Casimir bounds for Fe₅Cr₃ as an 8-site fragment of the face-centred cubic lattice

Sites 1, 2, 5, 7, 8 are Fe³⁺ (s = 5/2); sites 3, 4, 6 are Cr³⁺ (s = 3/2). H = Σ J Sᵢ·Sⱼ over 13 bonds (model values, cm⁻¹):
J = 30 on 1–8, 2–5, 2–7, 5–7
J = 20 on 1–3, 1–6, 2–4, 3–5, 3–7, 3–8, 6–7, 6–8
J = 8 on 3–6
Bound E₀, the lowest of its 497,664 energies, by splitting H into solvable pieces.

Bounds are rounded outwards (lower ones down, upper ones up). Gaps, the slack and its shares come from the printed numbers.

If H is a sum of pieces, E₀ is at least the sum of their lowest eigenvalues. S(A) sums the spins on the sites A, so S(A)² = Σ s(s+1) + 2Σ Sᵢ·Sⱼ. Two such spins of sizes a and b, coupled to c (written a ⊗ b → c), have S(A)·S(B) = [c(c+1) − a(a+1) − b(b+1)]/2. Images are under (1 8).

Minimizing each bond, E₀ ≥ −8×20×(3/2)×(5/2 + 1) − 4×30×(5/2)×(5/2 + 1) − 8×(3/2)×(3/2 + 1) = −1920. That would need S₃·S(1,5,6,7,8) = −4×5.25 − 3.75 = −24.75, below its minimum −18.75.

A star is a site with some of its neighbours. A linear program shares the couplings among stars:
  3 S₃·S(1,5,6,7,8) ≥ −3×(3/2)×(23/2 + 1) = −56.25
  2 S₃·S(1,5,7,8) ≥ −2×(3/2)×(10 + 1) = −33
  5 S₆·S(1,3,7,8) ≥ −5×(3/2)×(9 + 1) = −75
  15 S₇·S(2,3,5,6) ≥ −15×(5/2)×(8 + 1) = −337.5
  15 S₁·S(3,6,8) ≥ −15×(5/2)×(11/2 + 1) = −243.75; likewise S₈·S(1,3,6)
  15 S₂·S(4,5,7) ≥ −15×(5/2)×(13/2 + 1) = −281.25
  15 S₅·S(2,3,7) ≥ −15×(5/2)×(13/2 + 1) = −281.25
  5 S₂·S₄ ≥ −5×(3/2)×(5/2 + 1) = −26.25
Pairs in several pieces get their full J: 15 + 3 + 2 = 20 on 1–3, 3–5, 3–7; 15 + 5 = 20 on 1–6, 2–4, 6–7; 2×15 = 30 on 1–8, 2–5, 2–7, 5–7; 5 + 3 = 8 on 3–6 (and pairs equivalent by symmetry). So E₀ ≥ −56.25 − 33 − 75 − 337.5 − 2×243.75 − 281.25 − 281.25 − 26.25 = −1578. No weights do better: ⟨Sᵢ·Sⱼ⟩ = −4.5 on 1–3, 1–6, 3–8, 6–8; −7.25 on 1–8; −5.25 on 2–4; −6.75 on 2–5, 2–7; −3.75 on 3–5, 3–7, 6–7; −2.25 on 3–6; −8.25 on 5–7 obeys all such inequalities at this energy. But it makes S(1,3,6,8)² = 25 + 2×(−4×4.5 − 7.25 − 2.25) = −30, below its minimum 0.

Adding triangles and tetrahedra:
  5 S(1,3,6,8)² ≥ 0
  5 S(1,3,8)² ≥ 5×(1/2)×(3/2) = 3.75
  5 S(1,6,8)² ≥ 5×(1/2)×(3/2) = 3.75
  15 S(2,5,7)² ≥ 15×(1/2)×(3/2) = 11.25
  20 S₃·S(5,7) ≥ −20×(3/2)×(5 + 1) = −180
  20 S₂·S₄ ≥ −20×(3/2)×(5/2 + 1) = −105
  −2 S₃·S₆ ≥ −2×(3/2)×(3/2) = −4.5
  20 S₆·S₇ ≥ −20×(3/2)×(5/2 + 1) = −105
Pairs in several pieces get their full J: 2×10 = 20 on 1–3, 1–6; 3×10 = 30 on 1–8; 10 − 2 = 8 on 3–6. Subtract the squares' s(s+1) terms, 75×8.75 + 20×3.75 = 731.25. So E₀ ≥ 3.75 + 3.75 + 11.25 − 180 − 105 − 4.5 − 105 − 731.25 = −1107. Bicliques such as S(3,6)·S(1,7,8) gain nothing.

S(A)², S(B)² and S(A)·S(B) commute, so mixed pieces are solvable too, bonded or not:
  20 S₇·S(2,3,5,6) + 6.25 S(2,3,5,6)² is least at 5/2 ⊗ 4 → 3/2: 20×(−12.5) + 6.25×20 = −125
  20 S(1,8)·S(3,6) + 15 S(1,8)² + 4 S(3,6)² is least at 2 ⊗ 3 → 1: 20×(−8) + 15×6 + 4×12 = −22
  10 S₂·S(4,5,7) + 3 S(4,5,7)² is least at 5/2 ⊗ 7/2 → 1: 10×(−11.25) + 3×15.75 = −65.25
  −12.5 S₆·S(2,3,5) + 3.75 S(2,3,5)² is least at 3/2 ⊗ 5/2 → 4: −12.5×3.75 + 3.75×8.75 = −14.0625
  −6 S₄·S(5,7) + 2 S(5,7)² is least at 3/2 ⊗ 2 → 7/2: −6×3 + 2×6 = −6
  −20 S₂·S₃ ≥ −20×(5/2)×(3/2) = −75
  10 S₂·S₄ ≥ −10×(3/2)×(5/2 + 1) = −52.5
Pairs in several pieces get their full J: 12.5 + 7.5 − 20 = 0 on 2–3; 2×10 = 20 on 2–4; 12.5 + 10 + 7.5 = 30 on 2–5; 12.5 − 12.5 = 0 on 2–6, 5–6; 20 + 10 = 30 on 2–7; 12.5 + 7.5 = 20 on 3–5; 12.5 + 8 − 12.5 = 8 on 3–6; 6 − 6 = 0 on 4–5, 4–7; 20 + 6 + 4 = 30 on 5–7. Subtract the squares' s(s+1) terms, 60×8.75 + 27.25×3.75 = 627.1875. So E₀ ≥ −125 − 22 − 65.25 − 14.0625 − 6 − 75 − 52.5 − 627.1875 = −987.

Any state's mean energy bounds E₀ from above. A collinear state with 2, 3, 6, 8 down frustrates 3–6, 3–8, 5–7, 6–8 and gives −3×187.5 − 6×75 + 18 + 2×75 + 187.5 = −657. In a coupled state Sᵢ acts as gᵢS(A) (projection theorem), with g = 1 at first. Joining A to B adds the energy K times the product S(A)·S(B), where K = Σ J gᵢgⱼ over the bonds between them:
  Align S(2,3) to 4: g = 3/8 for s = 3/2 and 5/8 for s = 5/2.
  S₁ with S₈, 5/2 ⊗ 5/2 → 1: product (2 − 8.75 − 8.75)/2 = −7.75, K = 30, energy −232.5; g scales by 1/2 and 1/2.
  S(1,8) with S₇, 1 ⊗ 5/2 → 7/2: product (15.75 − 2 − 8.75)/2 = 2.5, K = 0, energy 0; g scales by (2 + 2.5)/15.75 = 2/7 and 5/7.
  S(1,7,8) with S₆, 7/2 ⊗ 3/2 → 2: product (6 − 15.75 − 3.75)/2 = −6.75, K = 2×20×(1/7) + 20×(5/7) = 20, energy −135; g scales by (15.75 − 6.75)/6 = 3/2 and −1/2.
  S(1,6,7,8) with S₅, 2 ⊗ 5/2 → 7/2: product (15.75 − 6 − 8.75)/2 = 0.5, K = 30×(15/14) = 225/7, energy 225/14; g scales by (6 + 0.5)/15.75 = 26/63 and 37/63.
  S(1,5,6,7,8) with S₄, 7/2 ⊗ 3/2 → 5: product (30 − 15.75 − 3.75)/2 = 5.25, K = 0, energy 0; g scales by (15.75 + 5.25)/30 = 7/10 and 3/10.
  S(1,4…8) with S(2,3), 5 ⊗ 4 → 1: product (2 − 30 − 20)/2 = −24, K = 2432/105, energy −19456/35.
So E₀ ≤ −232.5 − 135 + 225/14 − 19456/35 = −31756/35, with S = 1.

method | certified E₀ | relative gap to −927.56
13 bonds | ≥ −1920.00 | 107%
+ 64 stars | ≥ −1578.00 | 70%
+ 8 triangles and tetrahedra | ≥ −1107.00 | 19%
+ 8 bicliques | ≥ −1107.00 | 19%
7 pieces as above | ≥ −987.00 | 6.4%
best mixed pieces found (0.3 s) | ≥ −959.86 | 3.5%
SDP, ⟨O†O⟩ ≥ 0 for O linear in the spins (22 moments, <0.1 s) | ≥ −1090.60 | 18%
SDP, O quadratic (296 moments, 0.2 s) | ≥ −938.16 | 1.1%
collinear | ≤ −657.00 | 29%
coupled | ≤ −907.31 | 2.2%
matrix-product state (43 multiplets kept, S = 1, 1 s) | ≤ −927.56 | 0

Uncertified ⟨Sᵢ·Sⱼ⟩, averaged over images, in the matrix-product state (coupled state in brackets): −0.85 (−0.56) on 1–3, −0.94 (−0.96) on 1–6, −7.75 (−7.75) on 1–8, −4.49 (−4.50) on 2–4, −5.50 (−6.17) on 2–5, −4.79 (−4.64) on 2–7, −3.33 (−3.70) on 3–5, 1.44 (1.30) on 3–6, −2.78 (−2.79) on 3–7, −0.77 (0.54) on 5–7, −4.55 (−4.82) on 6–7. The last split's slack, −927.56 + 987 = 59.44, divides among its pieces by how far their means in that state (from unrounded correlations) exceed their minima:
piece | mean | minimum | share with images
20 S(1,8)·S(3,6) + 15 S(1,8)² + 4 S(3,6)² | 0.2 | −22 | 37%
10 S₂·S₄ | −44.9 | −52.5 | 13%
20 S₇·S(2,3,5,6) + 6.25 S(2,3,5,6)² | −117.5 | −125 | 13%
−6 S₄·S(5,7) + 2 S(5,7)² | 1.5 | −6 | 13%
10 S₂·S(4,5,7) + 3 S(4,5,7)² | −58.3 | −65.25 | 12%
−12.5 S₆·S(2,3,5) + 3.75 S(2,3,5)² | −9.2 | −14.0625 | 8%
−20 S₂·S₃ | −72.0 | −75 | 5%
Rounding makes the shares total 101%.